Weighted Anderson clusters for a spin-(½, 1, 1, ½) Heisenberg strip with four sites, two pentagons and two hexagons per cell

Each cell n ∈ ℤ has spins aₙ, bₙ, cₙ and dₙ of lengths ½, 1, 1 and ½ (ħ = 1), and

H = Σₙ [aₙ·bₙ + bₙ·cₙ + aₙ·dₙ + dₙ·cₙ₊₁ + cₙ·aₙ₊₁ + dₙ·dₙ₊₁].

Bound the ground-state energy per cell, e, by sharing each coupling among its copies in a finite cluster, equally and then optimally.

Gaps come from the printed, rounded bounds.

If the translates of K add up to H, then e is at least K's lowest level. All bounds are verified and rounded outwards. On the consecutive sites c₁, d₁, a₂, b₂, c₂, d₂ (written c₁…d₂), equal shares give

K = a₂·b₂ + b₂·c₂ + a₂·d₂ + d₁·c₂ + c₁·a₂ + d₁·d₂.

The sectors of K begin at −4.2173 for total spin ½ (13 multiplets), −4.044 for 3/2 (17), −2.622 for 5/2 (12), −0.239 for 7/2 (5) and 3 for 9/2 (1). So e ≥ −4.218.

On d₁…b₃, equal shares give

K = (1/2) (a₂·b₂ + a₃·b₃) + b₂·c₂ + a₂·d₂ + d₁·c₂ + c₂·a₃ + d₁·d₂.

The lowest sectors of K begin at −4.2283 for total spin 0 (13 multiplets), −4.111 for 1 (30), −3.673 for 2 (29) and −2.295 for 3 (17). So e ≥ −4.229.

The lowest multiplet has ⟨a₂·b₂⟩ = −0.04 and ⟨a₃·b₃⟩ = −0.86. To first order, moving part of a positive coupling to a copy with a higher mean raises the level. Optimizing and rounding gives

K = 0.7 a₂·b₂ + 0.3 a₃·b₃ + b₂·c₂ + a₂·d₂ + d₁·c₂ + c₂·a₃ + d₁·d₂.

The lowest sectors of K begin at −4.090 for total spin 0, −4.107 for 1, −3.756 for 2 and −2.316 for 3. So e ≥ −4.107.

Matrix-product states of bond dimension χ give e ≤ −3.332 (χ = 2), −3.677 (χ = 4), −3.788 (χ = 8), −3.816 (χ = 16) and −3.823 (χ = 32 to 48). For 9 of the 17 clusters tried, picked by their results, the table has the lower bound with equal shares, that level's total spin, and the bound with optimized shares. A gap is the distance to −3.823 as a fraction of |e| ≈ 3.823.

cluster | spins | states | equal shares | total spin | gap | optimized | gap | time
c₁…d₂ | 6 | 216 | −4.218 | ½ | 10% | −4.218 | 10% | 0.01 s
c₁…a₃ | 7 | 432 | −4.065 | 1 | 6.3% | −4.059 | 6.2% | 0.02 s
c₁…b₃ | 8 | 1296 | −4.241 | 1 | 11% | −4.039 | 5.7% | 0.05 s
a₁…a₃ | 9 | 2592 | −4.214 | ½ | 10% | −4.057 | 6.1% | 0.09 s
d₁…d₃ | 9 | 2592 | −4.081 | ½ | 6.7% | −3.966 | 3.7% | 0.07 s
b₁…b₃ | 9 | 3888 | −4.308 | 0 | 13% | −4.023 | 5.2% | 0.09 s
c₁…c₃ | 9 | 3888 | −4.138 | 1 | 8.2% | −4.013 | 5.0% | 0.1 s
d₁…a₄ | 10 | 5184 | −4.068 | 0 | 6.4% | −3.922 | 2.6% | 0.2 s
c₁…a₄ | 11 | 15552 | −3.959 | 1 | 3.6% | −3.895 | 1.9% | 0.6 s

So −3.895 ≤ e ≤ −3.823. The lower bound comes from the row c₁…a₄, whose shares are listed below. The cluster a₁…a₃, which cuts d₀·c₁, c₀·a₁, d₀·d₁ on the left and a₃·b₃, a₃·d₃, d₂·c₃, d₂·d₃ on the right, leaves an optimized gap of 0.234, which is 1.6 times the 0.143 of d₁…d₃, which cuts a₁·d₁, c₁·a₂, d₀·d₁ on the left and d₃·c₄, c₃·a₄, d₃·d₄ on the right.

On c₁…a₄, the rounded shares below, listed from left to right, prove e ≥ −3.895. At the optimum, some state of the lowest level gives all copies of a term one mean. The means are uncertified.

term | copies' means at equal shares | new shares | common mean at the optimum | trial state
aₙ·bₙ | −0.72, −0.86 | 0.42, 0.58 | −0.713 | −0.776
bₙ·cₙ | −1.48, −1.48 | 0.54, 0.46 | −1.504 | −1.482
aₙ·dₙ | −0.13, 0.02 | 0.53, 0.47 | −0.115 | −0.032
dₙ·cₙ₊₁ | −0.86, −0.45 | 0.44, 0.56 | −0.673 | −0.731
cₙ·aₙ₊₁ | −0.64, −0.40, −0.84 | 0.2, 0.58, 0.22 | −0.606 | −0.563
dₙ·dₙ₊₁ | −0.12, −0.59 | 0.56, 0.44 | −0.282 | −0.241

With coupling J on dₙ·dₙ₊₁, the cluster d₁…b₃ has these rounded best shares. The upper bounds use χ ≤ 16.

J | equal-share bound | shares of aₙ·bₙ | e ≥ | e ≤
0.25 | −4.228 | 1, 0 | −4.110 | −3.691
0.5 | −4.212 | 1, 0 | −4.070 | −3.721
1.5 | −4.380 | 0.5, 0.5 | −4.380 | −3.953
2 | −4.731 | 0.48, 0.52 | −4.730 | −4.118